Extended Bose–Hubbard model on the triangular lattice at filling 1

Each site of the infinite triangular lattice holds any number of bosons, n = b†b. A site has 6 neighbours.
H = −Σ_⟨ij⟩ K_ij + ½ Σ_⟨ij⟩ n_i n_j + Σ u_i, with K_ij = b_i†b_j + h.c. and u = 6n(n − 1).
Bound e, the lowest energy per site at mean density ⟨n⟩ = 1.

Bounds and percentage ranges are rounded outwards (lower ends down, upper ends up). Gaps and other percentages come from the printed numbers.

Anderson's bound writes H as a sum of overlapping cluster Hamiltonians h, each at least its lowest level. A chemical potential handles the density: replacing u by v = u − n shifts e by −1. Each h conserves N = Σ n, so small N can be diagonalized (levels at or near the minimum are rounded down, to certified floors). For the tail of large N, h is bounded by a sum of one-site floors, since ±K_ij ≤ n_i + n_j, and n_i n_j ≥ 0.
A bond has h = −K₁₂ + ½n₁n₂ + (1/6)(v₁ + v₂). On |1, 1⟩, |2, 0⟩ (symmetrized) it is [1/6, −2; −2, 5/3]. For N = 0…3 the lowest levels are 0, −1.167, −1.2194, −0.041. For whole n the floor is n² − (13/6)n ≥ n − 7/3 on each end, so h ≥ N − 14/3, which is at least −0.6667 from N = 4 on. So e ≥ 1 + 3 × (−1.2194) ≥ −2.659.

For the star of bonds around a site, let h be 0.59u − 3.02n at the centre, plus the mean of 0.41u − 1.6n − 3K + 1.5n n_centre over its 6 neighbours. For N = 0…10 the lowest levels are 0, −3.486, −4.355, −4.971, −5.409, −5.698, −5.845, −5.8471, −5.695, −5.387, −4.929, and none is below −4.328 from there to N = 18. For whole n the floor is 3.54n² − 9.56n ≥ n − 7.02 on the centre and 0.41n² − (353/300)n ≥ n − 2.84 on each of 6 tips, so h ≥ N − 24.06, which is at least −5.06 from N = 19 on. The stars add up to H with u replaced by u − 4.62n, so e ≥ 4.62 − 5.8471 ≥ −1.228.

Trial states bound e from above. The best Gutzwiller product of one-site states that was found has probabilities P(0), P(1), … ≈ 0.197, 0.618, 0.174, 0.011, <0.001, … with |⟨b⟩| = 0.89. From its unrounded amplitudes, on-site energy 2.51, neighbours' interaction 1.5 and hopping −4.777 give e ≤ −0.767. Products of clusters of 2 sites, holding 1/6 of the bonds, give −0.791. Those of 3 sites, holding 1/3 of the bonds, give −0.819. Those of 4 sites, holding 5/12 of the bonds, give −0.834.

In the table, a cluster's bonds first have equal weights within a class, each with its share of its ends. Then each u, n, K_ij and n_i n_j gets its own weight. The chemical potential is optimized for every entry. Sectors up to the listed N are certified one by one, on symmetric states, which hold the lowest level by Perron–Frobenius. A star's rim is the bonds among its tips. Gaps from the reweighted bounds to −0.834 are relative to T = 4.79, the size of the hopping energy in the cluster product.
clusters | sites | N ≤ | states in the largest sector | e ≥ (equal) | e ≥ (reweighted) | gap | seconds
bonds | 2 | 24 | 13 | −2.659 | −2.659 | 38% | 0.07
triangles | 3 | 7 | 8 | −1.930 | −1.930 | 23% | 0.04
two triangles on one bond | 4 | 10 | 91 | −1.634 | −1.608 | 16% | 0.3
stars | 7 | 17 | 797 | −1.245 | −1.228 | 8.2% | 0.8
stars with their rims | 7 | 17 | 8925 | −1.306 | −1.227 | 8.2% | 4

Once averaged over the lattice's symmetries, a state has the same ⟨n⟩, ⟨u⟩ and ⟨K⟩ throughout each class, and reweighting exploits that. The optimum of the equally weighted stars with their rims has these uncertified averages:
part | averages | its best share of the class's u or K
α: 1 site of degree 6 | ⟨n⟩ = 1.00, ⟨u⟩ = 2.45 | 0.58
β: 6 sites of degree 3 | ⟨n⟩ = 1.00, ⟨u⟩ = 2.28 | 0.42
6 bonds α–β | ⟨K⟩ = 1.65 | 0.99
6 bonds β–β | ⟨K⟩ = 1.68 | 0.01
After reweighting, ⟨u⟩ = 2.35 on sites and ⟨K⟩ = 1.66 on bonds. Leaving the weights of n, of u or of the bonds unoptimized gives −1.251, −1.283 or −1.303. With all weights free, also making equivalent sites agree on every P(n) up to n = 4 adds nothing visible. At the reweighted optimum (−1.227) the 7-site cluster has N = 7, and P(n) ≈ 0.187, 0.635, 0.169, 0.009, <0.001, … on a site of degree 6, against 0.196, 0.620, 0.173, 0.011, <0.001, … in the cluster product. Thus −1.227 ≤ e ≤ −0.834, and the Gutzwiller bound is too high by 1.3% to 9.7% of T.

With the hopping scaled by s, using reweighted stars:
s | e ≥ | Gutzwiller e ≤ | its largest |⟨b⟩|
1/4 | 1.403 | 1.500 | 0
1/2 | 0.917 | 1.252 | 0.67
3/4 | −0.043 | 0.361 | 0.83
5/4 | −2.513 | −2.005 | 0.92
3/2 | −3.853 | −3.307 | 0.94
2 | −6.629 | −6.022 | 0.96
As e is concave in s, the true hopping energy at s = 1 is at least (−6.629 + 0.834)/1 = −5.795 and at most (−0.834 − 0.917)/0.5 = −3.502.